Ising model on the 1/5-depleted square lattice, with J₁, J₁′, J₂, J₂′ and h

The infinite 1/5-depleted square lattice consists of the integer points (x, y) with x + 2y not divisible by 5, with metric R² = x² + y². Each site has a spin σ = ±1, and H = Σ J σᵢσⱼ − Σ h σᵢ, counting each pair once, with couplings labelled by symmetry class.

class | R² | example | pairs per site
1 | 1 | (1,0) to (2,0) | 1
1′ | 1 | (0,1) to (1,1) | 1/2
2 | 2 | (1,0) to (0,1), ends share no class-1 neighbours | 1
2′ | 2 | (1,0) to (2,1), ends share 2 class-1 neighbours | 1/2

Bound the ground-state energy per site, E₀, for (J₁, J₁′, J₂, J₂′, h) = (3, 1, 1, 3, 5), (3, −2, 1, 2, 9), (4, 1, −2, 1, 9), (10, 3, 11, 9, 20), (5, 5, 4, −1, 22) and (3, 3, 2, −2, 6).

With spatial averages M = ⟨σ⟩ and C = ⟨σᵢσⱼ⟩, the energy per site is E = J₁C₁ + (1/2)J₁′C₁′ + J₂C₂ + (1/2)J₂′C₂′ − hM. An inequality that holds in every state of a small cluster can be averaged over all the cluster's symmetry images. That makes it a linear constraint on these moments in any configuration, periodic or not. Below, a, b, c, … are the values on a cluster's sites, in order, and brackets give the classes of their pairs. Each step adds a constraint that the last optimum violates, and minimizes E again. The steps were picked from a wider search, with the final certificate known.

For (3, 1, 1, 3, 5), E = −5M + 3C₁ + (1/2)C₁′ + C₂ + (3/2)C₂′. Term by term, E ≥ −11 at the moments (M, C₁, C₁′, C₂, C₂′) = (1, −1, −1, −1, −1).
On the pair a (1,0), b (2,0) [in class 1], L₁ = ⟨(1−a)(1−b)⟩ = 1 − 2M + C₁ ≥ 0. It was −2 at the last optimum; now linear programming gives E ≥ −6 at (0, −1, −1, −1, −1).
On the right triangle a (1,0), b (0,1), c (1,1) [ac in class 1; bc in 1′; ab in 2], ⟨(a+b+c)²⟩ = 3 + 2C₁ + 2C₁′ + 2C₂ ≥ 1, as the sum is odd, so L₂ = 1 + C₁ + C₁′ + C₂ ≥ 0. It was −2; now E ≥ −5 at (1, 1, −1, −1, −1).
On (1,0), (2,1) [in class 2′], L₃ = ⟨(1−a)(1−b)⟩ = 1 − 2M + C₂′ ≥ 0. It was −2, but (0, −1, 1, −1, −1) still reaches −5.
On (1,0), (2,0), (1,1) [ab, ac in 1; bc in 2′], (a+b+c)² ≥ 1 gives L₄ = 1 + 2C₁ + C₂′ ≥ 0. It was −2; now E ≥ −4 at (1/3, −1/3, 1/3, −1, −1/3).
On (1,0), (0,1) [in class 2], L₅ = ⟨(1−a)(1−b)⟩ = 1 − 2M + C₂ ≥ 0. It was −2/3; now E ≥ −11/3 at (1/3, −1/3, −1/3, −1/3, −1/3).
On the square a (1,0), b (2,0), c (1,1), d (2,1) [ab, ac, bd, cd in 1; ad, bc in 2′], ⟨(a+b+c+d−1)²⟩ = 5 − 8M + 8C₁ + 4C₂′ ≥ 1, so L₆ = 1 − 2M + 2C₁ + C₂′ ≥ 0. It was −2/3; now E ≥ −3 at (1/2, 0, −1, 0, 0).
On (0,1), (1,1) [in class 1′], L₇ = ⟨(1−a)(1−b)⟩ = 1 − 2M + C₁′ ≥ 0. It was −1; now E ≥ −11/4 at (1/4, 0, −1/2, −1/2, −1/2).
The certificate is E + 11/4 = (1/4)L₂ + (1/8)L₃ + (3/4)L₅ + (11/8)L₆ + (1/4)L₇, in which no term is negative. From above, a search of periodic cells suggests σ = −1 only where 2x − y ≡ 2, 4, 8 mod 10 (8-site cell). Per cell 4 of 8, 3 of 4, 6 of 8 and 3 of 4 pairs are antiparallel, which matches the optimum, so E₀ = −11/4.
Relative to the ordering energy (a uniformly random configuration’s energy minus this one’s), 11/4, the gap went 300%, 118%, 82%, 82%, 45%, 33%, 9.1%, 0, and dropping one constraint reopens it to 9.1% (L₂), 1.8% (L₃), 27% (L₅), 33% (L₆) or 9.1% (L₇). For general couplings the multipliers are (J₁′ + 2J₂ + J₂′ − h)/4 on L₂, (J₁′ + 2J₂ + 5J₂′ − 4J₁ − h)/8 on L₃, (2J₂ + h − J₁′ − J₂′)/4 on L₅, (4J₁ − J₁′ − 2J₂ − J₂′ + h)/8 on L₆ and (J₁′ − 2J₂ − J₂′ + h)/4 on L₇. Varying J₂ alone, the proof holds for 1/2 ≤ J₂ ≤ 3/2. Below 1/2 the structure is beaten by σ = −1 only where 2x − y ≡ 2 mod 5 (4-site cell), with moments (1/2, 0, 0, 0, 0). Above 3/2 it is beaten by σ = −1 only where y ≡ 0 mod 2 (8-site cell), with moments (0, 0, 0, −1, −1).

For (3, −2, 1, 2, 9), E = −9M + 3C₁ − C₁′ + C₂ + C₂′. With L₁ to L₇, E ≥ −11/2 at (1/2, 0, 1, 0, 0).
The certificate is E + 11/2 = (5/2)L₁ + (3/4)L₃ + L₅ + (1/4)L₆ + (1 − C₁′). Take σ = −1 only where 3x + y ≡ 1, 4 mod 10 (8-site cell). Per cell 4 of 8, 0 of 4, 4 of 8 and 2 of 4 pairs are antiparallel, which matches the optimum, so E₀ = −11/2.
Relative to the ordering energy, 11/2, dropping one constraint reopens the gap to 45% (L₁), 27% (L₃), 27% (L₅) or 3.0% (L₆). The simpler choice of σ = +1 everywhere has moments (1, 1, 1, 1, 1), so the certificate's nonzero term is L₆ = 2, and it lies (1/4)·2 = 1/2 above the lower bound.

For (4, 1, −2, 1, 9), E = −9M + 4C₁ + (1/2)C₁′ − 2C₂ + (1/2)C₂′. With L₁ to L₇, E ≥ −13/2 at (1/2, 0, 0, 1, 0).
The certificate is E + 13/2 = (7/2)L₁ + (1/4)L₃ + (1/4)L₆ + (1/2)L₇ + 2(1 − C₂). Take σ = −1 only at (0,−1), (−1,0), (1,0), (0,1), with periods (4,−2), (2,4) (16-site cell). Per cell 8 of 16, 4 of 8, 0 of 16 and 4 of 8 pairs are antiparallel, which matches the optimum, so E₀ = −13/2.
Relative to the ordering energy, 13/2, dropping one constraint reopens the gap to 54% (L₁), 7.7% (L₃), 2.6% (L₆) or 7.7% (L₇). As C₁′ = −L₁ − (1/2)L₃ + (1/2)L₆ + L₇, any configuration within ε of E₀ has −2ε ≤ C₁′ ≤ 2ε.

For (10, 3, 11, 9, 20), E = −20M + 10C₁ + (3/2)C₁′ + 11C₂ + (9/2)C₂′. With L₁ to L₇, E ≥ −31/2 at (0, 0, 0, −1, −1).
The certificate is E + 31/2 = (3/2)L₂ + (23/4)L₅ + (17/4)L₆ + (15/4)(1 + C₂) + (1/4)(1 + C₂′). Take σ = −1 only where y ≡ 0 mod 2 (8-site cell). Per cell 4 of 8, 2 of 4, 8 of 8 and 4 of 4 pairs are antiparallel, which matches the optimum, so E₀ = −31/2.
Relative to the ordering energy, 31/2, dropping one constraint reopens the gap to 16% (L₂), 35% (L₅) or 1.1% (L₆). For general couplings the multipliers are J₁′/2 on L₂, (J₁′ + 2h − 2J₁)/4 on L₅, (2J₁ − J₁′)/4 on L₆, (2J₁ − 3J₁′ + 4J₂ − 2h)/4 on (1 + C₂) and (J₁′ + 2J₂′ − 2J₁)/4 on (1 + C₂′). Varying h alone, the proof holds for 17/2 ≤ h ≤ 55/2.

For (5, 5, 4, −1, 22), E = −22M + 5C₁ + (5/2)C₁′ + 4C₂ − (1/2)C₂′. With L₁ to L₇, E ≥ −35/3 at (1/3, −1/3, −1/3, −1/3, 1).
On a (0,−1), b (1,−1), c (−1,0), d (1,0), e (2,0), f (0,1), g (1,1), add these lines, whose means follow the arrows:
  c − g − 2(a + e + f) − 3(b + d) → −12M
  2de + ab → 3C₁
  2bd + fg → 3C₁′
  2be + ad + df → 4C₂
  −2eg → −2C₂′
  af − cd → 0, in a further class 3′, with R² = 4
  bf − cg → 0, in a further class 4, with R² = 5
  ag − bc → 0, in a further class 4′, with R² = 5
Over 2⁷ states the least sum is −8, so L₈ = 8 − 12M + 3C₁ + 3C₁′ + 4C₂ − 2C₂′ ≥ 0. It was −4/3; now E ≥ −23/2 at (1/2, 0, 0, 0, 1).
The certificate is E + 23/2 = (37/8)L₁ + (7/2)L₅ + (17/8)L₇ + (1/8)L₈ + (1/4)(1 − C₂′). Take σ = −1 only where 3x + y ≡ 1, 9 mod 10 (8-site cell). Per cell 4 of 8, 2 of 4, 4 of 8 and 0 of 4 pairs are antiparallel, which matches the optimum, so E₀ = −23/2.
Relative to the ordering energy, 23/2, the gap went 1.4%, 0, and dropping one constraint reopens it to 39% (L₁), 30% (L₅), 25% (L₇) or 1.4% (L₈). As M = 1/2 − (3/8)L₁ − (1/2)L₅ − (3/8)L₇ + (1/8)L₈ − (1/4)(1 − C₂′), any configuration within ε of E₀ has 1/2 − ε ≤ M ≤ 1/2 + ε.

For (3, 3, 2, −2, 6), E = −6M + 3C₁ + (3/2)C₁′ + 2C₂ − C₂′. With L₁ to L₈, E ≥ −49/10 at (1/5, −3/5, 1/5, −3/5, 1).
On the sites of L₈, add:
  c − 3(a + f) − 6(b + e) − 7d → −24M
  6de + 2ab → 8C₁
  6bd + 2fg → 8C₁′
  6be + 3(ad + df) + ac + cf → 14C₂
  −6eg → −6C₂′
  af − cd → 0, in class 3′
  2bf − 2cg → 0, in class 4
  2ag − 2bc → 0, in class 4′
Over 2⁷ states the least sum is −20, so L₉ = 10 − 12M + 4C₁ + 4C₁′ + 7C₂ − 3C₂′ ≥ 0. It was −6/5; now E ≥ −19/4 at (1/4, −1/2, −1/2, 0, 1).
The certificate is E + 19/4 = (13/8)L₁ + (13/24)L₂ + (1/8)L₇ + (5/24)L₉ + (3/8)(1 − C₂′). Take σ = −1 only at (1,−1), (−1,0), (3,0), (0,1), (2,2), (0,3), with periods (4,−2), (2,4) (16-site cell). Per cell 12 of 16, 6 of 8, 8 of 16 and 0 of 8 pairs are antiparallel, which matches the optimum, so E₀ = −19/4.
Relative to the ordering energy, 19/4, the gap went 3.2%, 0, and dropping one constraint reopens it to 7.9% (L₁), 9.8% (L₂) or 3.2% (L₉). Dropping just L₇ costs nothing. The simpler choice of σ = −1 only where 2x − y ≡ 1, 4 mod 5 (4-site cell) has moments (0, −1, 1, −1, 1), so the certificate's nonzero term is L₇ = 2, and it lies (1/8)·2 = 1/4 above the lower bound.

The searches whose results were kept took 0.5 s.